Three lower bounds compared for a hindered plane rotor

(a) A plane rotor has H = −d²/dθ² + V with V = (1/10) cos θ − (1/20) cos 2θ, on 2π-periodic functions and in units of its rotational constant. E₀ is its lowest energy. Bound E₀ by a solvable potential, by a factorization and by Temple's inequality.
(b) As in (a), with V = (1/10) cos θ − (1/5) cos 2θ.

Bounds are rounded outwards (lower ones down, upper ones up), and energy variances are rounded up. Gaps, percentages and ratios of misses come from the rounded numbers as printed.

(a) The ground state has no node, so work among states even in θ. With c = cos θ ∈ [−1, 1], V = −c²/10 + c/10 + 1/20.

Without V, level n is n². Since
  V + 3/20 = −c²/10 + c/10 + 1/5 = (c + 1)(1/5 − c/10) ≥ 0
min–max gives E₀ ≥ −3/20.

For real W(θ), integrating ‖ψ′ + Wψ‖² by parts gives H = A†A + U, with A = d/dθ + W and U = V + W′ − W². As A†A ≥ 0, E₀ ≥ inf U, and a number lies under U if the difference can be written with no negative term. With W = a sin θ, U = (a² − 1/10)c² + (a + 1/10)c + 1/20 − a², and inf U is largest near a = −0.100. For W = −(1/10) sin θ,
  W′ = −c/10 and W² = 1/100 − c²/100
  U = 1/25 − 9c²/100
  U + 1/20 = 9/100 − 9c²/100 = (9/100)(1 − c²) ≥ 0
so E₀ ≥ −1/20 = −0.05.

Let E₁ be the next level in this sector. Without V, level n is n². Since
  V + 3/20 = −c²/10 + c/10 + 1/5 = (c + 1)(1/5 − c/10) ≥ 0
min–max gives E₁ ≥ 1 − 3/20 = 17/20 > 4/5. If E₁ ≥ ρ, then (H − E₀)(H − ρ) ≥ 0, so a state of mean energy η < ρ and variance σ² gives Temple's bounds η − σ²/(ρ − η) ≤ E₀ ≤ η.

For ψ = 1 − c/8, Hψ = c³/80 − 9c²/80 − c/32 + 1/20. Averaging over the normalized measure, ⟨cⁿ⁺²⟩/⟨cⁿ⟩ = (n + 1)/(n + 2) and odd moments vanish, so ⟨c²⟩ = 1/2, ⟨c⁴⟩ = 3/8 and ⟨c⁶⟩ = 5/16. Then
  ‖ψ‖² = ⟨c²/64 − c/4 + 1⟩ = 1/128 + 1 = 129/128
  (ψ, Hψ) = ⟨−c⁴/640 + 17c³/640 − 139c²/1280 − 3c/80 + 1/20⟩ = −3/5120 − 139/2560 + 1/20 = −5/1024
  ‖Hψ‖² = ⟨c⁶/6400 − 9c⁵/3200 + 19c⁴/1600 + 53c³/6400 − 263c²/25600 − c/320 + 1/400⟩ = 1/20480 + 57/12800 − 263/51200 + 1/400 = 191/102400
so η = (−5/1024)/(129/128) = −5/1032 and σ² = (191/102400)/(129/128) − (5/1032)² < 0.00183. Thus E₀ ≥ −5/1032 − 0.00183/(4/5 + 5/1032) > −0.00712.

So −0.00712 ≤ E₀ ≤ −0.00484, a gap of 1.6% of the zero-point energy (0.145). Numerically (uncertified) E₀ ≈ −0.005479. On the same scale the lower bounds −0.15000, −0.05000 and −0.00712 miss it by 100%, 31% and 1.1%, and the upper by 0.44%. Here Temple's inequality comes 0.044521/0.001641 ≈ 27 times closer than the factorization.

(b) With c = cos θ ∈ [−1, 1], V = −2c²/5 + c/10 + 1/5.

Without V, level n is n². Since
  V + 3/10 = −2c²/5 + c/10 + 1/2 = (c + 1)(1/2 − 2c/5) ≥ 0
min–max gives E₀ ≥ −3/10.

With W = (bc + a) sin θ, U = b²c⁴ + 2abc³ + (a² − b² + 2b − 2/5)c² + (−2ab + a + 1/10)c − a² − b + 1/5, and inf U is largest near a = −0.112 and b = 0.189. For W = (3c/16 − 7/64) sin θ,
  W′ = 3c²/8 − 7c/64 − 3/16 and W² = −9c⁴/256 + 21c³/512 + 95c²/4096 − 21c/512 + 49/4096
  U = 9c⁴/256 − 21c³/512 − 987c²/20480 + 81c/2560 + 11/20480
  U + 1/40 = (c + 2/3)²[(1 − c)(27/512 − 9c/256) + 13/20480] + (67/36864 − 7c/15360) ≥ 0
so E₀ ≥ −1/40 = −0.025.

Without V, level n is n². Since
  V + 3/10 = −2c²/5 + c/10 + 1/2 = (c + 1)(1/2 − 2c/5) ≥ 0
min–max gives E₁ ≥ 1 − 3/10 = 7/10.

For ψ = 1, (H − 1/5)ψ = c/10 − 2c²/5. Averaging over the normalized measure, ⟨cⁿ⁺²⟩/⟨cⁿ⟩ = (n + 1)/(n + 2) and odd moments vanish, so ⟨c²⟩ = 1/2 and ⟨c⁴⟩ = 3/8. Then
  (ψ, (H − 1/5)ψ) = ⟨−2c²/5 + c/10⟩ = −1/5
  ‖(H − 1/5)ψ‖² = ⟨4c⁴/25 − 2c³/25 + c²/100⟩ = 3/50 + 1/200 = 13/200
so η = 1/5 − 1/5 = 0 and σ² = 13/200 − (1/5)² = 1/40. Thus E₀ ≥ −(1/40)/(7/10) = −1/28 > −0.0358.

So −0.0250 ≤ E₀ ≤ 0.0000, a gap of 8.7% of the zero-point energy (0.289). Numerically (uncertified) E₀ ≈ −0.01077. On the same scale the lower bounds −0.3000, −0.0250 and −0.0358 miss it by 100%, 4.9% and 8.7%, and the upper by 3.7%. Here the factorization comes 0.02503/0.01423 ≈ 1.8 times closer than Temple's inequality.